Closed-form bounds for benz[a]anthracene in the Hubbard model

The molecule is C₁₈H₁₂, with the SMILES c1ccc2cc3c(ccc4ccccc43)cc2c1. Its 18 carbons, numbered in that order, have one π orbital each, and the 21 bonds are 1–2–…–15, 16–17–18, 1–18, 4–17, 6–15, 7–16 and 10–15. The Hamiltonian is H = −t Σ hᵢⱼ + U Σ nᵢ↑nᵢ↓, where hᵢⱼ = Σσ (c†ᵢσ cⱼσ + h.c.) hops along a bond. Here t = 1 and U = 1, so energies are in units of t.

We bracket E₀, the lowest energy of this finite lattice model with 18 π electrons, from the bond graph and its spectrum. Working figures are rounded, while bounds come from interval arithmetic.

Bounds are rounded outwards (lower ones down, upper ones up), and working figures to the nearest. Gaps and percentages come from the printed bounds, and a percentage after “at least” is rounded down.

The graph is bipartite, with the nine atoms 1, 3, 5, 7, 9, 11, 13, 15 and 17 on one sublattice and nine on the other, so by Lieb's theorem the ground state has spin 0. Its adjacency matrix A has no zero eigenvalues, and the eigenvalues are ±x, where y = x² solves y⁹ − 21y⁸ + 180y⁷ − 823y⁶ + 2203y⁵ − 3558y⁴ + 3430y³ − 1868y² + 505y − 49 = 0. So x = 2.4846, 2.1755, 1.7546, 1.4799, 1.3231, 1.1656, 1, 0.7150 and 0.4523. Dropping the repulsion gives E₀ ≥ −2Σx ≥ −25.102.

At half filling the repulsion equals 0.5Σ(nᵢ − 1)². Give each atom all of its repulsion and half of each hop. Its d neighbours act as one orbital with hopping √d/2, so that star's lowest energy is 0.25 − √(0.0625 + d). With 12 of degree 2 and six of degree 3, E₀ ≥ −12×1.1862 − 6×1.5000 = −23.2344.

Langer and Mattis's bound splits H − 4.5 by spin, into two copies of Tσ + 0.25Σsᵢ(nᵢσ − ½), where Tσ is one spin's hopping and sᵢ = 2nᵢ,−σ − 1 = ±1 is conserved. With s the diagonal matrix of those signs, each is at least −½tr√(A² + 0.0625 − 0.25(As + sA)). Changing sign on one sublattice reverses only the last term, so by concavity it can be dropped:
E₀ ≥ 4.5 − tr√(A² + 0.0625) ≈ 4.5 − 2(2.4971 + 2.1898 + 1.7723 + 1.5009 + 1.3465 + 1.1921 + 1.0308 + 0.7574 + 0.5168) = −21.1074, and the certified bound is E₀ ≥ −21.108.

From above, the free determinant has double occupancy 1/4 on each atom, so E₀ ≤ 4.5 − 2Σx ≤ −20.601.

The free determinant Φ can also be mixed with Σ(nᵢ↑ − ½)(nᵢ↓ − ½)Φ. Φ's bond orders pᵢⱼ = (sign A)ᵢⱼ are 0.593 (1–2), 0.732 (1–18), 0.731 (2–3), 0.545 (3–4), 0.584 (4–5), 0.495 (4–17), 0.646 (5–6), 0.500 (6–7), 0.447 (6–15), 0.494 (7–8), 0.628 (7–16), 0.783 (8–9), 0.494 (9–10), 0.581 (10–11), 0.546 (10–15), 0.700 (11–12), 0.628 (12–13), 0.695 (13–14), 0.597 (14–15), 0.590 (16–17) and 0.542 (17–18). Before rounding, they have Σp⁴ = 3.141 over all pairs and Σp³ = 4.789 over bonds. By Wick's theorem the new state has norm² v = (18 + 2×3.141)/16 = 1.518, and lies (25.101 + 2×4.789)/(4v) = 5.711 above Φ. This two-state mixture has about −20.601 + 2.8555 − √(2.8555² + v), and gives E₀ ≤ −20.855.

With the two-state mixture, −21.108 ≤ E₀ ≤ −20.855, a gap of 1.2% of that state's binding energy from separate atoms. A matrix-product state of bond dimension 200 reaches −20.889, so at least 13% of that gap is on the upper side. Redoing the closed-form constructions at other U gives:

U | E₀ ≥ | ≤ free determinant | ≤ two-state mixture | gap to the best of these
0.25 | −24.009 | −23.976 | −23.992 | 0.071%
0.5 | −22.981 | −22.851 | −22.916 | 0.28%
2 | −18.002 | −16.101 | −17.017 | 5.8%
3 | −15.566 | −11.601 | −13.415 | 16%
4 | −13.628 | −7.101 | −9.940 | 37%